An off-centre donor in a flat parabolic wire

The confinement has ω_x = 1. In effective atomic units and without spin, H = ½p² + ½(x − 0.5)² − 1/r. Enclose E, the lowest level with even parity under y → −y, in the 2D continuum.

Bounds, including intermediate ones, are rounded outwards (lower ones down, upper ones up). Gaps and percentages come from the printed numbers.

Expanded, H = H₀ − 1/r with H₀ = ½p² + ½x² − ½x + 0.125. Its normal modes have Ω = 1 along x, and motion along y is free. So its spectrum in the sector starts at E₀ = 0.5.

Dropping the harmonic terms leaves the Coulomb level n = 1/2, so E ≥ −2. Giving 0.49p² to the attraction puts its level n = 1/2 at −2/0.98. Then H₀ − 0.49p² starts at 0.5·√0.02 ≥ 0.070. Together, E ≥ −1.971. From above, the trial function e^(−λr) with n, abs(m) = 1/2, 0 has ⟨H⟩ = 0.5λ² − 2λ + 0.125 + 0.375/λ², and λ = 2.1 gives E ≤ −1.784.

To prove E ≥ ε, show that H − ε has no negative eigenvalue. For a share t of the kinetic energy, write H − ε = [t(p² + λ²)/2 − 1/r] + W. The bracket is diagonal in the Sturmians, which are Coulomb functions with the common exponent λ and ⟨1/r⟩ = 1. Its entries are tλn − 1, with n = radial nodes + |m| + ½, so only the first few are negative. If W ≥ 0, then W ≥ WP(PWP)⁻¹PW for any projector P (Aronszajn), and with P on a few Sturmians that leaves a finite matrix. For one function φ, with w = ⟨s, Wφ⟩ on each Sturmian s, the determinant changes sign, so that one negative eigenvalue is lifted, if ⟨φ, Wφ⟩ + Σw²/(tλn − 1) < 0. Sturmians left out of a table have w = 0.

Take t = 0.83, λ = 2.2 and ε = −1.809. Then H₀ − 0.415p² starts at 0.5·√0.17 ≥ 0.20615. That is at least ε + tλ²/2 = 0.1996, so W ≥ 0. For the single Sturmian φ with n, abs(m) = 1/2, 0,
  Wφ = [0.187/r − 0.486 + ½x² − ½x]φ.
The table has each operator's element between s and φ at λ = 1. By scaling, w is their sum with the weights −0.486/2.2 ≈ −0.220909, 0.5/2.2³ ≈ 0.0469572 and −0.5/2.2² ≈ −0.103306, plus 0.187 for s = φ.
s (n, abs(m)) | overlap | x² | x | w | tλn − 1 | w²/(tλn − 1)
1/2, 0 | 1/2 | 3/8 | 0 | 0.094154 | −0.087 | −0.10190
3/2, 0 | −1/2 | −9/8 | 0 | 0.057628 | 1.739 | 0.0019097
3/2, 1 | 0 | 0 | 3/4 | −0.077480 | 1.739 | 0.0034521
5/2, 0 | 0 | 9/8 | 0 | 0.052827 | 3.565 | 7.83e-4
5/2, 1 | 0 | 0 | −√3/4 | 0.044733 | 3.565 | 5.61e-4
5/2, 2 | 0 | 5√3/8 | 0 | 0.050833 | 3.565 | 7.25e-4
7/2, 0 | 0 | −3/8 | 0 | −0.017609 | 5.391 | 5.75e-5
7/2, 2 | 0 | −√15/8 | 0 | −0.022733 | 5.391 | 9.59e-5
The last column and ⟨φ, Wφ⟩ = 0.094154 add up to −1.6e-4 < 0. That lifts the bracket's only negative entry, so E ≥ −1.809.

Now P takes all Sturmians with n ≤ N. The upper bound is Rayleigh–Ritz's in the same shells, with its own λ, and both are checked in interval arithmetic.
N | functions | λ | t | lower | upper | gap/binding | seconds, given λ
1/2 | 1 | 2.2 | 0.83 | −1.8085 | −1.784 | 0.011 | 0.02
3/2 | 3 | 1.9 | 0.99997 | −1.80486 | −1.8014 | 0.0015 | 0.02
5/2 | 6 | 2.3 | 0.77 | −1.80451 | −1.80369 | 3.6e-4 | 0.03
9/2 | 15 | 2 | 0.95 | −1.804310 | −1.804285 | 1.1e-5 | 0.03
13/2 | 28 | 2 | 0.95 | −1.80430006 | −1.80429921 | 3.7e-7 | 0.03
The binding energy obeys 2.30429921 ≤ E₀ − E ≤ 2.30430006, and relative gaps use its lower end. The earlier lower bounds fall short of the best upper one by 8.5% (free atom), 7.2% (shared kinetic energy) and 0.20% (one-function projection). For a host like CdTe (mass 0.1, permittivity 10) the energy unit is 27.2 meV, so this level lies about 62.7 meV below E₀.

Perturbation theory from −2 adds 7/32 at first order, and −0.009705 (|m| = 0), −21/1024 (|m| = 1) and −0.005188 (|m| = 2) at second order. Its total, −1.8167, is below the best lower bound by 0.54% of the binding energy.

Keeping only the lowest angular momenta, at N = 9/2 and the same λ, with t searched afresh:
max abs(m) | its weight in ψ at N = 13/2 (uncertified) | lower | upper
0 | 0.9947 | −1.8056 | −1.788
1 | 0.0047 | −1.80452 | −1.8023
2 | 5.5e-4 | −1.804323 | −1.80415
3 | 2.9e-5 | −1.804311 | −1.804279

The best Ritz function's moments (uncertified), with the first trial's in brackets, are ⟨1/r⟩ ≈ 4.10 (4.20), ⟨x²⟩ ≈ 0.162 (0.170), ⟨y²⟩ ≈ 0.179 (0.170) and ⟨x⟩ ≈ 0.0537 (0).

Varying a factor on the confining frequencies:
factor | E₀ | binding at least | at most
0.3 | 0.15 | 2.1305 | 2.1306
0.7 | 0.35 | 2.2492 | 2.2494
1 | 0.5 | 2.3042 | 2.3044
1.4 | 0.7 | 2.3420 | 2.3421

The sector's lowest level of H + gx is concave in g, and its slope is the mean ⟨x⟩. So the chords between lower bounds at ±g and E ≤ −1.80429921 enclose that mean.
g | lower at g | lower at −g | mean ≥ | ≤
0.1 | −1.79949570 | −1.81024389 | 0.048 | 0.060
0.01 | −1.80376904 | −1.80484247 | 0.0530 | 0.0544
0.002 | −1.80419295 | −1.80440763 | 0.0531 | 0.0543